E⊗e Jahn–Teller model with spin–orbit splitting and split frequencies: bounds on ⟨σz⟩

A doublet (σz = ±1, σ₊ = σ₋† = |↑⟩⟨↓|) couples to the two circular components a and b of an untruncated vibration. In units of a's quantum,
H = a†a + 0.5b†b + 0.5σz + 0.4(aσ₊ + a†σ₋) + 0.4(b†σ₊ + bσ₋).
Enclose ⟨σz⟩ in the lowest of the states that H connects to |0,1,↓⟩ (no quanta in a, one in b).

Bounds are rounded outwards (lower ones down, upper ones up), and pivots are rounded down. Widths come from the printed numbers.

aσ₊ annihilates |0,1,↓⟩, and b†σ₊ and a†σ₋ alternately generate |0,1,↓⟩, |0,2,↑⟩, |1,2,↓⟩, |1,3,↑⟩, |2,3,↓⟩, …. In this chain d(n) = ⟨n|H|n⟩ and β(n) = ⟨n−1|H|n⟩², counting sites from 0.
|j,j+1,↓⟩: d(2j) = j + 0.5(j+1) − 0.5 = 1.5j, β(2j) = 0.16j.
|j,j+2,↑⟩: d(2j+1) = j + 0.5(j+2) + 0.5 = 1.5j + 1.5, β(2j+1) = 0.16(j+2).
Thus d = 0, 1.5, 1.5, 3, 3, 4.5, 4.5, 6, … and β = 0, 0.32, 0.16, 0.48, 0.32, 0.64, 0.48, 0.8, ….

The lowest state is a trial state for H + εσz, whose lowest level therefore obeys E(ε) ≤ E(0) + ε⟨σz⟩. So E(0) is needed from above, and E(±ε) from below. The state ψ = (50, −18, 5, −1) has Σψ² = 2850 and Σdψ² = 486 + 37.5 + 3 = 526.5, and the links subtract 2(900√0.32 + 90√0.16 + 5√0.48) ≥ 1097.16, so ⟨H⟩ ≤ (526.5 − 1097.16)/2850 ≤ −0.2002. Its own value of σz, (−2500 + 324 − 25 + 1)/2850 ≈ −0.772, is no bound.

For ε = 0.05, d(2j) = 1.5j − 0.05 and d(2j+1) = 1.5j + 1.55. For any weight q > 0, a link can lower the energy by at most qψ(n)² + (β/q)ψ(n−1)², by a completed square. So H ≥ diag R, with R(n) = d(n) − q(n) − β(n+1)/q(n+1) and q(0) = 0. The weights q(2j) = j and q(2j+1) = j+2 give
R(2j) = 1.5j − 0.05 − j − 0.16 = 0.5j − 0.21,
R(2j+1) = 1.5j + 1.55 − (j+2) − 0.16 = 0.5j − 0.61.
Beyond site 3, R(n) ≥ R(5) = 0.39 ≥ x = −0.24, so there the pivots of H − x, eliminated inwards by p(n) = d(n) − x − β(n+1)/p(n+1), are at least q(n). From q(4) = 2, rounding down:
p(3): 3.29 − 0.32/2 → 3.13
p(2): 1.69 − 0.48/3.13 → 1.5366
p(1): 1.79 − 0.16/1.5366 → 1.6858
p(0): 0.19 − 0.32/1.6858 → 0.0001
All are positive, so E(0.05) ≥ −0.24.

For ε = −0.05, d(2j) = 1.5j + 0.05 and d(2j+1) = 1.5j + 1.45. The same q gives R(2j) = 0.5j − 0.11 and R(2j+1) = 0.5j − 0.71. Beyond site 3, R(n) ≥ R(5) = 0.29 ≥ x = −0.1622, and from q(4) = 2:
p(3): 3.1122 − 0.32/2 → 2.9522
p(2): 1.7122 − 0.48/2.9522 → 1.5496
p(1): 1.6122 − 0.16/1.5496 → 1.5089
p(0): 0.2122 − 0.32/1.5089 → 0.0001
So E(−0.05) ≥ −0.1622.

Hence ⟨σz⟩ ≥ (−0.24 + 0.2002)/0.05 = −0.796 and ⟨σz⟩ ≤ (−0.2002 + 0.1622)/0.05 = −0.76. With more digits in the energies:
last site kept | ε | lower | upper | width/range of σz
1 | ±0.1 | −0.97 | 0.71 | 0.84
1 | ±0.01 | −2.52 | 0.99 | 1.8
1 | ±0.001 | −18.3 | 16.7 | 18
3 | ±0.1 | −0.799 | −0.753 | 0.023
3 | ±0.01 | −0.786 | −0.769 | 0.0085
3 | ±0.001 | −0.84 | −0.71 | 0.065
7 | ±0.1 | −0.799 | −0.754 | 0.023
7 | ±0.01 | −0.7802 | −0.7758 | 0.0022
7 | ±0.001 | −0.77822 | −0.77777 | 2.3e-4

The curvature −E″(0) ≈ 0.43 adds about 0.43|ε| to the width at small ε, while errors in the energies are divided by |ε|. From the row with last site 7 and ε = ±0.001, −0.77822 ≤ ⟨σz⟩ ≤ −0.77777.